Anisotropic three-photon Rabi model with a Stark term and a Kerr term: bounds on ⟨a†a⟩

A doublet (σz = ±1, σ₊ = σ₋† = |↑⟩⟨↓|) couples to an untruncated oscillator a. In units of a's quantum,
H = a†a + 0.1σz + 0.25σz a†a + 0.05a†²a² + 0.2(a³σ₊ + a†³σ₋) + 0.15(a†³σ₊ + a³σ₋).
Enclose ⟨a†a⟩ in the lowest of the states that H connects to |0,↓⟩ (no quanta).

Bounds are rounded outwards (lower ones down, upper ones up), and pivots are rounded down. Widths come from the printed numbers.

a³σ₊ annihilates |0,↓⟩, and a†³σ₊ and a†³σ₋ alternately generate |0,↓⟩, |3,↑⟩, |6,↓⟩, |9,↑⟩, |12,↓⟩, …. In this chain d(n) = ⟨n|H|n⟩ and β(n) = ⟨n−1|H|n⟩², counting sites from 0.
|6j,↓⟩: d(2j) = 6j − 0.1 − 0.25(6j) + 0.05(6j)(6j−1) = 1.8j² + 4.2j − 0.1, β(2j) = 0.04(6j)(6j−1)(6j−2).
|6j+3,↑⟩: d(2j+1) = (6j+3) + 0.1 + 0.25(6j+3) + 0.05(6j+3)(6j+2) = 1.8j² + 9j + 4.15, β(2j+1) = 0.0225(6j+3)(6j+2)(6j+1).
Thus d = −0.1, 4.15, 5.9, 14.95, 15.5, 29.35, 28.7, 47.35, … and β = 0, 0.135, 4.8, 11.34, 52.8, 61.425, 195.84, 179.55, ….

The lowest state is a trial state for H + εa†a, whose lowest level therefore obeys E(ε) ≤ E(0) + ε⟨a†a⟩. So E(0) is needed from above, and E(±ε) from below. The state ψ = (500, −55, 24, −7, 4, −1) has Σψ² = 253667 and Σdψ² = −25000 + 12553.75 + 3398.4 + 732.55 + 248 + 29.35 = −8037.95, and the links subtract 2(27500√0.135 + 1320√4.8 + 168√11.34 + 28√52.8 + 4√61.425) ≥ 27593, so ⟨H⟩ ≤ (−8037.95 − 27593)/253667 ≤ −0.1404. Its own value of a†a, (9075 + 3456 + 441 + 192 + 15)/253667 ≈ 0.0520, is no bound.

For ε = 0.05, d(2j) = 1.8j² + 4.5j − 0.1 and d(2j+1) = 1.8j² + 9.3j + 4.3. For any weight q > 0, a link can lower the energy by at most qψ(n)² + (β/q)ψ(n−1)², by a completed square. So H ≥ diag R, with R(n) = d(n) − q(n) − β(n+1)/q(n+1) and q(0) = 0. The weights q(2j) = 0.05(6j)(6j−1) and q(2j+1) = 0.05(6j+3)(6j+2) give
R(2j) = 1.8j² + 4.5j − 0.1 − 0.05(6j)(6j−1) − 0.45(6j+1) = 2.1j − 0.55,
R(2j+1) = 1.8j² + 9.3j + 4.3 − 0.05(6j+3)(6j+2) − 0.8(6j+4) = 3j + 0.8.
Beyond site 5, R(n) ≥ R(6) = 5.75 ≥ x = −0.1383, so there the pivots of H − x, eliminated inwards by p(n) = d(n) − x − β(n+1)/p(n+1), are at least q(n). From q(6) = 15.3, rounding down:
p(5): 30.2383 − 195.84/15.3 → 17.4383
p(4): 16.2383 − 61.425/17.4383 → 12.7158
p(3): 15.5383 − 52.8/12.7158 → 11.3859
p(2): 6.3383 − 11.34/11.3859 → 5.3423
p(1): 4.4383 − 4.8/5.3423 → 3.5398
p(0): 0.0383 − 0.135/3.5398 → 0.0001
All are positive, so E(0.05) ≥ −0.1383.

For ε = −0.05, d(2j) = 1.8j² + 3.9j − 0.1 and d(2j+1) = 1.8j² + 8.7j + 4. The same q gives R(2j) = 1.5j − 0.55 and R(2j+1) = 2.4j + 0.5. Beyond site 5, R(n) ≥ R(6) = 3.95 ≥ x = −0.1437, and from q(6) = 15.3:
p(5): 28.7437 − 195.84/15.3 → 15.9437
p(4): 15.0437 − 61.425/15.9437 → 11.191
p(3): 14.6437 − 52.8/11.191 → 9.9256
p(2): 5.7437 − 11.34/9.9256 → 4.6011
p(1): 4.1437 − 4.8/4.6011 → 3.1004
p(0): 0.0437 − 0.135/3.1004 → 0.0001
So E(−0.05) ≥ −0.1437.

Hence ⟨a†a⟩ ≥ (−0.1383 + 0.1404)/0.05 = 0.042 and ⟨a†a⟩ ≤ (−0.1404 + 0.1437)/0.05 = 0.066. With more digits in the energies, and ⟨a†a⟩ ≈ 0.0528 as the scale:
last site kept | ε | lower | upper | width/⟨a†a⟩
2 | ±0.1 | −0.04 | 0.31 | 6.6
2 | ±0.01 | −1.13 | 1.37 | 47
2 | ±0.001 | −12.3 | 12.5 | 470
5 | ±0.1 | 0.044 | 0.069 | 0.47
5 | ±0.01 | 0.041 | 0.066 | 0.47
5 | ±0.001 | −0.07 | 0.17 | 4.5
14 | ±0.1 | 0.044 | 0.066 | 0.42
14 | ±0.01 | 0.0518 | 0.0538 | 0.038
14 | ±0.001 | 0.05266 | 0.05287 | 0.0040

The curvature −E″(0) ≈ 0.19 adds about 0.19|ε| to the width at small ε, while errors in the energies are divided by |ε|. From the row with last site 14 and ε = ±0.001, 0.05266 ≤ ⟨a†a⟩ ≤ 0.05287.